Choosing moments to bound the energy of an open sawtooth chain of 7 triangles in the Hubbard model

The 15 sites have one orbital each, and the 21 bonds are 1–2–…–8, 1–9, 2–9, 2–10, 3–10, 3–11, 4–11, 4–12, 5–12, 5–13, 6–13, 6–14, 7–14, 7–15 and 8–15. The Hamiltonian is H = −t Σ hᵢⱼ + U Σ nᵢ↑nᵢ↓, where hᵢⱼ = Σσ (c†ᵢσ cⱼσ + h.c.) hops along a bond. Here t = 1 and U = 6, so energies are in units of t.

E₀ is the lowest energy of this finite lattice model with 14 electrons. Which of 10 families of constraints raise a lower bound on it most cheaply?

Bounds are rounded outwards (lower ones down, upper ones up). Unless stated otherwise, gaps and percentages come from the printed numbers.

The one-electron levels are −3.112, −2.755, −2.218, −1.578, −0.941, −0.421, −0.102, 1 (twice), 1.249, 1.293, 1.382, 1.535, 1.741 and 1.926, so 14 free electrons close a shell below a gap of 1.102, at a total of −22.25. With the interaction, the best determinant found, which breaks spin symmetry with |n↑ − n↓| up to 0.93, gives E₀ ≤ −7.084, and a matrix-product state of bond dimension 200 gives E₀ ≤ −9.977. Their difference, 2.893, serves as the correlation energy.

A ground state makes the matrix ⟨A†B⟩ positive semidefinite for A, B in any list of operators, and has ⟨A†(Σnᵢ − 14)⟩ = 0, so the least ⟨H⟩ under these conditions is a lower bound. The first list has 1, cᵢσ, nᵢ, nᵢ↑nᵢ↓, cᵢ↑cᵢ↓, the spins Sᵢ and their adjoints. Averaging over spin rotations and the eight permutations of the sites that preserve H leaves 308 unknown moments, and the bound is −22.078. No state has the optimal moments found. They make site 10 empty, single and double with probabilities p₀ = 0.000, p₁ = 1.000 and p₂ = 0.000, for which Cauchy–Schwarz limits √(⟨h₂,₁₀⟩² + ⟨h₃,₁₀⟩²) to √(8p₁)(√p₀ + √p₂) = 0.00, yet they have √(1.309² + 1.046²) = 1.68.

At site 2 the equations of motion are
  [c₂↑, H] = −c₁↑ − c₃↑ − c₉↑ − c₁₀↑ + 6n₂↓c₂↑,
  [n₂↓c₂↑, H] = 6n₂↓c₂↑ − (n₂↓c₁↑ − S⁻₂c₁↓ + c†₁↓c₂↑c₂↓) − (n₂↓c₃↑ − S⁻₂c₃↓ + c†₃↓c₂↑c₂↓) − (n₂↓c₉↑ − S⁻₂c₉↓ + c†₉↓c₂↑c₂↓) − (n₂↓c₁₀↑ − S⁻₂c₁₀↓ + c†₁₀↓c₂↑c₂↓).
They suggest some of these 10 candidates, each taken together with adjoints, spin-rotated images and i ↔ j:
- Hubbard operators: nᵢ↓cᵢ↑ on the 15 sites
- bond hops: c†ᵢσ cⱼσ′ on the 21 bonds
- spin-dressed electrons: Sᶻᵢcⱼ↑ + S⁻ᵢcⱼ↓ on the 21 bonds
- pair-dressed holes: c†ⱼ↓cᵢ↑cᵢ↓ on the 21 bonds
- assisted hops: Σσ (nᵢ,−σ − ½)c†ᵢσ cⱼσ on the 21 bonds
- distant pair dressings: c†ₖ↓cᵢ↑cᵢ↓ on the 24 pairs i, k two bonds apart
- distant hops: c†ᵢσ cₖσ′ on the 24 pairs i, k two bonds apart
- two-site density matrices: ρ ⪰ 0 on the 21 bonds
- three-site density matrices: ρ ⪰ 0 on the 31 connected triples
- stationarity conditions: ⟨[H, A†B]⟩ = 0, true of any eigenstate, for A and B of the form cᵢ↑ or nᵢ↓cᵢ↑

Each round tries every candidate left. The table gives the share of the remaining gap that it closes, and in brackets the moments that it adds. Of those that close at least 2% and a third of the round's largest share, the best per added moment is kept. A row ends when its family is kept. We stop after six rounds. Figures for sets whose bounds aren't printed use unrounded values.

candidate | round 1 | round 2 | round 3 | round 4 | round 5 | round 6
Hubbard operators | 82% (122) | 68% (94)
bond hops | 78% (629) | 66% (611) | 21% (611) | 4% (561) | 6% (481) | 3% (481)
spin-dressed electrons | 0% (531) | 28% (503) | 60% (686)
pair-dressed holes | 46% (503) | 3% (485) | 6% (686) | 10% (1155) | 17% (997) | 15% (997)
assisted hops | 66% (1100) | 39% (1072) | 13% (1062) | 1% (1044) | 4% (770) | 3% (770)
distant pair dressings | 5% (600) | 1% (600) | 2% (804) | 1% (1373) | 4% (1313) | 3% (1313)
distant hops | 5% (737) | 18% (737) | 0.1% (717) | 4% (661) | 1% (651) | 0.1% (651)
two-site density matrices | 49% (28)
three-site density matrices | 87% (958) | 75% (930) | 45% (900) | 32% (742)
stationarity conditions | 0% (151) | 1% (143) | 1% (112) | 0.3% (112) | 12% (89)

round | added | moments | largest block | seconds for the kept set | E₀ ≥ | gap/correlation energy
1 | two-site density matrices | 336 | 14 | 0.2 | −16.165 | 214%
2 | Hubbard operators | 430 | 14 | 0.3 | −11.969 | 69%
3 | spin-dressed electrons | 1116 | 32 | 1.2 | −10.781 | 28%
4 | three-site density matrices | 1858 | 32 | 4.6 | −10.523 | 19%
5 | stationarity conditions | 1947 | 32 | 5.9 | −10.460 | 17%
6 | pair-dressed holes | 2944 | 50 | 19 | −10.388 | 14%

The spin-dressed electrons work together with the two-site density matrices: they raise the bound by under 0.001 in round 1, but by 1.760 in round 2. Once the Hubbard operators are in, the gain from three-site density matrices falls from 4.657 to 0.895. Leaving one family out of the final set multiplies its gap by 1.00 (two-site density matrices), 2.4 (Hubbard operators), 1.86 (spin-dressed electrons), 1.72 (three-site density matrices), 1.11 (stationarity conditions) and 1.18 (pair-dressed holes).

Here are some uncertified moments of the optima found, beside the symmetry-averaged trial state's. Some spin correlations are left out.

moment | round 1 | round 2 | round 6 | trial state
⟨n₁⟩ | 0.940 | 0.962 | 0.956 | 0.952
⟨n₂⟩ | 0.918 | 0.859 | 0.899 | 0.926
⟨n₃⟩ | 0.923 | 0.883 | 0.889 | 0.900
⟨n₄⟩ | 0.925 | 0.882 | 0.892 | 0.886
⟨n₁₀⟩ | 0.939 | 0.975 | 0.961 | 0.957
⟨n₁₁⟩ | 0.943 | 0.985 | 0.963 | 0.953
⟨n₁₂⟩ | 0.943 | 0.984 | 0.964 | 0.951
⟨n₁↑n₁↓⟩ | 0.053 | 0.048 | 0.047 | 0.044
⟨n₂↑n₂↓⟩ | 0.061 | 0.067 | 0.069 | 0.073
⟨n₃↑n₃↓⟩ | 0.057 | 0.068 | 0.071 | 0.078
⟨n₄↑n₄↓⟩ | 0.057 | 0.067 | 0.072 | 0.080
⟨n₁₀↑n₁₀↓⟩ | 0.050 | 0.051 | 0.056 | 0.059
⟨n₁₁↑n₁₁↓⟩ | 0.049 | 0.047 | 0.057 | 0.064
⟨n₁₂↑n₁₂↓⟩ | 0.049 | 0.047 | 0.057 | 0.065
⟨h₁₂⟩ | 0.949 | 0.729 | 0.596 | 0.432
⟨h₁₉⟩ | 1.104 | 0.942 | 0.888 | 1.131
⟨h₂₃⟩ | 0.908 | 0.803 | 0.662 | 0.571
⟨h₂,₁₀⟩ | 1.094 | 0.922 | 0.938 | 1.099
⟨h₃₄⟩ | 0.875 | 0.749 | 0.670 | 0.646
⟨h₃,₁₀⟩ | 1.040 | 0.801 | 0.709 | 0.571
⟨h₃,₁₁⟩ | 1.055 | 0.810 | 0.887 | 1.010
⟨S₁·S₂⟩ | – | – | −0.133 | −0.023
⟨S₁·S₉⟩ | – | – | −0.381 | −0.608
⟨S₂·S₃⟩ | – | – | −0.095 | −0.050
⟨S₂·S₁₀⟩ | – | – | −0.356 | −0.489
⟨S₃·S₄⟩ | – | – | −0.088 | −0.061
⟨S₃·S₁₀⟩ | – | – | −0.179 | −0.069

With the multipliers checked in interval arithmetic, the families kept give −10.388 ≤ E₀ ≤ −9.977. For other values of U, here is the bracket with the first list and Hubbard operators, and the share of it that one more family closes.

U | −8 | −2 | 1 | 2 | 4 | 8 | 16
E₀ ≤ | −62.553 | −29.903 | −19.139 | −16.479 | −12.464 | −8.469 | −5.925
E₀ ≥ | −64.380 | −30.408 | −19.318 | −17.137 | −14.151 | −10.744 | −7.810
bond hops | 7% | 10% | 19% | 26% | 25% | 25% | 24%
spin-dressed electrons | 18% | 50% | 77% | 75% | 66% | 62% | 64%
pair-dressed holes | 24% | 24% | 10% | 7% | 6% | 5% | 4%
assisted hops | 19% | 4% | 2% | 5% | 11% | 20% | 33%
distant pair dressings | 5% | 11% | 9% | 6% | 3% | 2% | 2%
distant hops | 0% | 0% | 0% | 0% | 0% | 0% | 0%
two-site density matrices | 3% | 3% | 0.5% | 6% | 9% | 10% | 19%
three-site density matrices | 42% | 49% | 52% | 56% | 52% | 50% | 55%
stationarity conditions | 2% | 0.2% | 0.1% | 0.2% | 0.1% | 0.2% | 0.3%